Consistent marginals for the spin-(½, 1) XX bond-alternating chain with a Dzyaloshinskii–Moriya term

Each cell n ∈ ℤ has spins aₙ and bₙ of lengths ½ and 1 (ħ = 1), and

H = Σₙ [−(aˣₙbˣₙ + aʸₙbʸₙ) + bˣₙaˣₙ₊₁ + bʸₙaʸₙ₊₁ + 0.25 (aᶻₙbˣₙ − aˣₙbᶻₙ)].

Bound the ground-state energy per cell, e, by requiring a cluster's density matrix to look translation invariant.

Gaps and percentages come from the printed, rounded numbers, unless stated otherwise.

On the consecutive sites b₁, a₂, b₂, a₃ (written b₁…a₃), sharing each term equally among its copies gives

K = −(aˣ₂bˣ₂ + aʸ₂bʸ₂) + (1/2) (bˣ₁aˣ₂ + bʸ₁aʸ₂ + bˣ₂aˣ₃ + bʸ₂aʸ₃) + (1/4) (aᶻ₂bˣ₂ − aˣ₂bᶻ₂),

whose translates add up to H. The lowest of the 36 levels of K is −1.2542. So e ≥ −1.2542 (bounds are verified and rounded outwards). Averaged over translations, the true state has the same reduced density matrix (marginal) on b₁a₂ and b₂a₃, and minimizing ⟨K⟩ under that condition raises the bound to −1.2284. To see what matters, each row below requires one more operator to have the same mean on all its copies in the cluster. Each was picked for its gain and simplicity, from up to 13 tried at that step.

operator | copies' means in the previous optimal density matrix | e ≥ | part of the full gain so far | lost if only this row is dropped (from unrounded values)
bˣₙaˣₙ₊₁ + bʸₙaʸₙ₊₁ | −0.56, −0.67 | −1.2324 | 84% | 12%
(bᶻₙ)² | 0.411, 0.436 | −1.2309 | 90% | 0.4%
bᶻₙaˣₙ₊₁ | 0.014, −0.032 | −1.2300 | 94% | 8%
bˣₙaᶻₙ₊₁ | 0.040, −0.011 | −1.2284 | 100% | 6%

The multipliers of these conditions add terms that cancel between translates. Rounded, they give the certificate

K′ = −(aˣ₂bˣ₂ + aʸ₂bʸ₂) + 0.85 (bˣ₁aˣ₂ + bʸ₁aʸ₂) + 0.15 (bˣ₂aˣ₃ + bʸ₂aʸ₃) + 0.25 (aᶻ₂bˣ₂ − aˣ₂bᶻ₂) − 0.05 (bᶻ₁)² + 0.05 (bᶻ₂)² + 0.1 bᶻ₁aˣ₂ − 0.1 bᶻ₂aˣ₃ + 0.05 bˣ₁aᶻ₂ − 0.05 bˣ₂aᶻ₃.

The lowest of the 36 levels of K′ is −1.2285. So e ≥ −1.2285. The last row's −1.2284 uses the multipliers before rounding, in a separate certificate.

Matrix-product states of bond dimension χ give e ≤ −1.153 (χ = 2), −1.161 (χ = 4) and −1.163 (χ = 8 to 32). The best product state found has −1.015, so the correlation energy is about 0.148. The table's three lower bounds impose no condition, equal means for the terms of H, and equal marginals. The gap from the third to −1.163 is given relative to the correlation energy.

best cluster tried of each length | states | no condition | terms of H | marginals | gap | time
b₁a₂b₂ | 18 | −1.233 | −1.233 | −1.230 | 45% | 0.01 s
b₁…a₃ | 36 | −1.2542 | −1.2324 | −1.2284 | 44% | 0.03 s
b₁…b₃ | 108 | −1.209 | −1.204 | −1.198 | 24% | 0.2 s
a₁…b₃ | 216 | −1.213 | −1.189 | −1.186 | 16% | 1 s

Hence −1.186 ≤ e ≤ −1.163. The lower bound comes from the marginals on a₁…b₃, by a separate certificate that is not printed. On a₁…b₃, operators outside H close 12% of the gap left at −1.189.

uncertified mean | optimum on 4 spins | on 6 | trial state
aˣₙbˣₙ + aʸₙbʸₙ | 0.611 | 0.586 | 0.575
bˣₙaˣₙ₊₁ + bʸₙaʸₙ₊₁ | −0.610 | −0.591 | −0.576
aᶻₙbˣₙ − aˣₙbᶻₙ | −0.030 | −0.032 | −0.047
(bᶻₙ)² | 0.419 | 0.447 | 0.463
bᶻₙaˣₙ₊₁ | −0.031 | −0.031 | −0.033
bˣₙaᶻₙ₊₁ | 0.032 | 0.030 | 0.035

The optimum has entropy under 0.01 bits on b₁…a₃ but 1.48 on b₁a₂, a drop that no translation-invariant state can have. On a₁…b₃ the drop is 0.67 bits.

With coefficient g on O = aᶻₙbˣₙ − aˣₙbᶻₙ, equal marginals within b₁…b₃ and freshly optimized trial states with χ ≤ 16 give:

g | e ≥ | e ≤ | product state | gap | ⟨O⟩ at the optimum | in the trial state
0.125 | −1.195 | −1.158 | −1.004 | 24% | −0.014 | −0.021
0.25 | −1.198 | −1.163 | −1.015 | 24% | −0.030 | −0.047
0.375 | −1.203 | −1.170 | −1.034 | 24% | −0.048 | −0.076
0.5 | −1.210 | −1.182 | −1.059 | 23% | −0.070 | −0.107
0.75 | −1.235 | −1.217 | −1.125 | 20% | −0.131 | −0.175